Quenched free energy of dimers bound cooperatively to a disordered chain

Dimers cover pairs of neighbouring sites of an infinite chain without overlapping. A step adds a site, with weight v if it is empty or u if a dimer starts there, times x if that dimer touches the one before. Steps are independently of type A with (u, v) = (5, 1) or B with (u, v) = (1, 5), equally likely, and x = 2 throughout. Bound γ = lim ⟨ln Z⟩/N = −βf per step.

Bounds are rounded outwards (lower ones down, upper ones up), as are the least and greatest ratios below. Gaps come from the printed numbers.

The state is the last site: empty, a dimer's start or its end. From the old state (row) to the new (column), the transfer matrices are A = [1 5 0; 0 0 1; 1 10 0] and B = [5 1 0; 0 0 1; 5 2 0].

By Jensen, averaging Z itself bounds γ from above: (1/2)A + (1/2)B = [3 3 0; 0 0 1; 3 6 0] has the characteristic polynomial λ³ − 3λ² − 6λ + 9 and top eigenvalue 3.9428, so γ ≤ 1.3719. Multiplying each type's matrix by some c > 0 only adds ⟨ln c⟩ to γ, but can improve this annealed bound (Morita). Annealing shifts the types' frequencies to 0.386 and 0.614, and c = (3, 2) counters that. It gives [13 17 0; 0 0 5; 13 34 0]/2, with eigenvalue 9.4506, and subtracting (1/2) ln 3 + (1/2) ln 2 leaves γ ≤ 1.3502. Such weights on runs of 2, 3 and 4 steps give 1.34712, 1.34679 and 1.346713. From below, ln Z is convex in the entries' logarithms, so each entry may be replaced by its geometric mean: [2.2361 2.2361 0; 0 0 1; 2.2361 4.4721 0] has eigenvalue 3.1517, and γ ≥ 1.1479.

End the product of matrices with the column e = (3, 1, 4), which doesn't change γ. A step M after the k steps W multiplies Z by a weighted mean of the ratios of WMe's components to We's, whatever came earlier. So the mean logarithms of the least and greatest ratio bound γ.
k = 0: Ae = (8, 4, 13): 8/3 to 4; Be = (16, 4, 17): 4 to 16/3. So (1/2) ln(8/3) + (1/2) ln 4 ≤ γ ≤ (1/2) ln 4 + (1/2) ln(16/3), or 1.183 ≤ γ ≤ 1.531.
k = 1: AAe = (28, 13, 48): 13/4 to 48/13; ABe = (36, 17, 56): 17/4 to 9/2; BAe = (44, 13, 48): 11/4 to 13/4; BBe = (84, 17, 88): 17/4 to 21/4. So (1/4) ln(13/4) + (1/2) ln(17/4) + (1/4) ln(11/4) ≤ γ ≤ (1/4) ln(48/13) + (1/4) ln(9/2) + (1/4) ln(13/4) + (1/4) ln(21/4), or 1.271 ≤ γ ≤ 1.412.
k = 2: AAAe = (93, 48, 158): 79/24 to 48/13; AABe = (121, 56, 206): 103/24 to 121/28; ABAe = (109, 48, 174): 48/17 to 87/28; ABBe = (169, 88, 254): 127/28 to 88/17; BAAe = (153, 48, 166): 83/24 to 48/13; BABe = (197, 56, 214): 56/13 to 197/44; BBAe = (233, 48, 246): 233/84 to 48/17; BBBe = (437, 88, 454): 227/44 to 437/84. So 1.320 ≤ γ ≤ 1.381.
k = 3: AAAAe = (333, 158, 573): 79/24 to 573/158; AAABe = (401, 206, 681): 103/24 to 401/93; AABAe = (349, 174, 589): 589/206 to 87/28; AABBe = (609, 254, 1049): 127/28 to 5.093; ABAAe = (393, 166, 633): 83/24 to 211/58; ABABe = (477, 214, 757): 757/174 to 107/24; ABBAe = (473, 246, 713): 123/44 to 713/254; ABBBe = (877, 454, 1317): 227/44 to 877/169; BAAAe = (513, 158, 561): 79/24 to 561/166; BAABe = (661, 206, 717): 103/24 to 661/153; BABAe = (593, 174, 641): 641/214 to 87/28; BABBe = (933, 254, 1021): 127/28 to 4.772; BBAAe = (813, 166, 861): 83/24 to 7/2; BBABe = (1041, 214, 1097): 107/24 to 4.468; BBBAe = (1213, 246, 1261): 2.775 to 123/44; BBBBe = (2273, 454, 2361): 227/44 to 5.202. The unrounded ratios give 1.327 ≤ γ ≤ 1.362.

Gaps are relative to the plain annealed bound's excess over the last row's midpoint, 0.0252.
k | sequences | γ ≥ | γ ≤ | gap | time
3 | 16 | 1.327 | 1.362 | 139% | <0.01 s
4 | 32 | 1.338 | 1.357 | 75% | <0.01 s
5 | 64 | 1.340 | 1.352 | 48% | <0.01 s
6 | 128 | 1.3442 | 1.3498 | 22% | <0.01 s
7 | 256 | 1.3449 | 1.3481 | 13% | <0.01 s
8 | 512 | 1.3459 | 1.3477 | 7.1% | <0.01 s
10 | 2,048 | 1.34642 | 1.34696 | 2.1% | 0.01 s
12 | 8,192 | 1.34658 | 1.34676 | 0.71% | 0.05 s
14 | 32,768 | 1.346637 | 1.346688 | 0.20% | 0.2 s
16 | 131,072 | 1.346652 | 1.346669 | 0.067% | 0.8 s
18 | 524,288 | 1.3466574 | 1.3466623 | 0.019% | 4 s

The periodic chain AB = [5 1 5; 5 2 0; 5 1 10] grows at 1.2980 per step, below γ. Long pure stretches, with eigenvalues 3.4679 and 5.1997, give 1.4461, above γ.